Density-matrix conditions for a 12-site piece of the triangular lattice in the Hubbard model

The sites, with one orbital each, lie on a triangular grid:

         1
   2   3   4       5
 6   7       8   9  10
          11  12

The 17 nearest-neighbour bonds are 2–3–4, 6–7, 8–9–10, 11–12, 1–3, 1–4, 2–6, 2–7, 3–7, 4–8, 5–9, 5–10, 8–11, 8–12 and 9–12. The Hamiltonian is H = −t Σ hᵢⱼ + U Σ nᵢ↑nᵢ↓, where hᵢⱼ = Σσ (c†ᵢσ cⱼσ + h.c.) hops along a bond. Here t = −1 and U = 4, so energies are in units of |t|.

We bound E₀, the lowest energy of this finite lattice model with 10 electrons and any spin, by minimizing ⟨H⟩ under conditions that every two-electron density matrix obeys. The dual solutions are verified in interval arithmetic.

Bounds are rounded outwards (lower ones down, upper ones up). Gaps, gains and their percentages come from the printed numbers.

The one-electron levels are −2.074, −1.797, −1.454, −1 (twice), −0.662, −0.531, −0.326, 1.364, 1.692, 2.747 and 3.043, so 10 free electrons close a shell below a gap of 0.338. The best determinant found, with Sᶻ = 1, gives E₀ ≤ −8.510 and a Lanczos vector of spin 1 over 627,264 determinants gives E₀ ≤ −9.394, a correlation energy of 0.884.

Averaged over spin rotations and the four permutations of the sites that preserve H, the one- and two-electron density matrices have 2967 distinct entries, which fix ⟨H⟩ and are tied by ⟨Σnᵢ⟩ = 10 and ⟨c†c(Σnᵢ − 10)⟩ = 0. Condition D asks for ⟨A†A⟩ ≥ 0 for every combination A of products cc, which gives blocks of 78 singlet and 66 triplet pairs. Alone, it lets all 45 electron pairs take the ground state of two electrons with the one-body terms divided by 9. That energy is at least −0.4277 for a singlet and −0.4302 for a triplet, so E₀ ≥ 45×(−0.4302) = −19.3590. This puts 5.00 electrons in one orbital.

Q does the same for c†c†, and G for c†c less a constant, with 144 charge and 144 spin operators. T1 and T2 ask for ⟨A†A + AA†⟩ ≥ 0 with A made of ccc or of c†cc, in which three-electron terms cancel. Here their terms lie on at most two sites or on one of the 23 connected triples. Symmetry splits the blocks further.

conditions | largest block | seconds | E₀ ≥ | gap/correlation energy
DQ | 57 | 9.6 | −12.033 | 299%
DG | 102 | 15 | −10.400 | 114%
DQG | 102 | 17 | −10.226 | 94%
DQG + T1 | 125 | 20 | −10.064 | 76%
DQG + T2 terms within a bond | 102 | 16 | −10.209 | 92%
DQG + T2 terms on any two sites | 286 | 22 | −10.102 | 80%
DQG + T1 + T2 | 385 | 48 | −9.808 | 47%

The optima found violate the missing conditions by these lowest eigenvalues, for A with a unit vector of coefficients over distinct products of spin orbitals.

optimum | Q (singlet, triplet) | G (charge, spin) | T1 (spin ½, 3/2) | T2 (spin ½, 3/2)
D | −4.0, −1.5 | −20, −5.0 | −3.7, −1.4 | −13, −3.0
DQ | imposed | −0.40, −0.47 | −0.096, −0.030 | −0.51, −0.44
DG | −0.11, −0.019 | imposed | −0.11, ≥ 0 | −0.084, −0.033
DQG | imposed | imposed | −0.035, ≥ 0 | −0.051, −0.036
DQG + T1 | imposed | imposed | imposed | −0.032, −0.033

A most violated T2 operator at the DQG optimum has 8%, 78% and 14% of its weight on one, two and three sites. Of the 0.418 that T1 and T2 gain together, T1 alone brings 39% and T2 within bonds 4%. Taking one block out of DQG lowers its unrounded bound by 0.777 for D's singlets, 0.384 for G's spin block, 0.172 for Q's singlets, 0.055 for G's charge block and 0.046 for D's triplets, and by under 0.001 for Q's triplets. Some of the uncertified optimal moments compare with the symmetry-averaged trial state's as follows.

moment | DQ | DQG | all five | trial state
⟨n₁⟩ | 0.839 | 0.836 | 0.833 | 0.786
⟨n₂⟩ | 0.851 | 0.841 | 0.828 | 0.839
⟨n₃⟩ | 0.830 | 0.832 | 0.838 | 0.803
⟨n₄⟩ | 0.820 | 0.825 | 0.820 | 0.812
⟨n₅⟩ | 0.890 | 0.842 | 0.837 | 0.787
⟨n₁↑n₁↓⟩ | 0.009 | 0.021 | 0.027 | 0.023
⟨n₂↑n₂↓⟩ | 0.011 | 0.028 | 0.035 | 0.042
⟨n₃↑n₃↓⟩ | 0.020 | 0.060 | 0.080 | 0.086
⟨n₄↑n₄↓⟩ | 0.017 | 0.046 | 0.057 | 0.061
⟨n₅↑n₅↓⟩ | 0.015 | 0.021 | 0.027 | 0.013
⟨h₁₃⟩ | −0.860 | −0.758 | −0.799 | −0.781
⟨h₁₄⟩ | −0.770 | −0.700 | −0.633 | −0.592
⟨h₂₃⟩ | −0.765 | −0.724 | −0.756 | −0.793
⟨h₂₆⟩ | −0.819 | −0.753 | −0.740 | −0.751
⟨h₂₇⟩ | −0.418 | −0.428 | −0.393 | −0.322
⟨S₁·S₃⟩ | −0.315 | −0.123 | −0.124 | −0.055
⟨S₁·S₄⟩ | −0.263 | −0.108 | −0.056 | −0.011
⟨S₂·S₃⟩ | −0.243 | −0.148 | −0.148 | −0.144
⟨S₂·S₆⟩ | −0.295 | −0.176 | −0.170 | −0.305
natural occupation 4 | 1.440 | 1.205 | 1.158 | 1.009
natural occupation 5 | 1.060 | 1.055 | 1.024 | 1.000
natural occupation 6 | 0.907 | 0.886 | 0.945 | 1.000
natural occupation 7 | 0.479 | 0.754 | 0.835 | 0.990

As U varies, the first three rungs give these lower bounds.

U | best determinant | trial spin | E₀ ≤ | DQ | DG | DQG | last gap/correlation energy
−4 | −25.916 | 0 | −27.458 | −181.486 | −27.920 | −27.869 | 27%
1 | −12.331 | 1 | −12.506 | −13.111 | −12.679 | −12.593 | 50%
2 | −10.639 | 1 | −11.111 | −12.534 | −11.579 | −11.448 | 71%
4 | −8.510 | 1 | −9.394 | −12.033 | −10.400 | −10.226 | 94%
8 | −6.487 | 1 | −7.773 | −11.651 | −9.484 | −9.232 | 113%
16 | −5.890 | 1 | −6.692 | −11.399 | −8.986 | −8.594 | 237%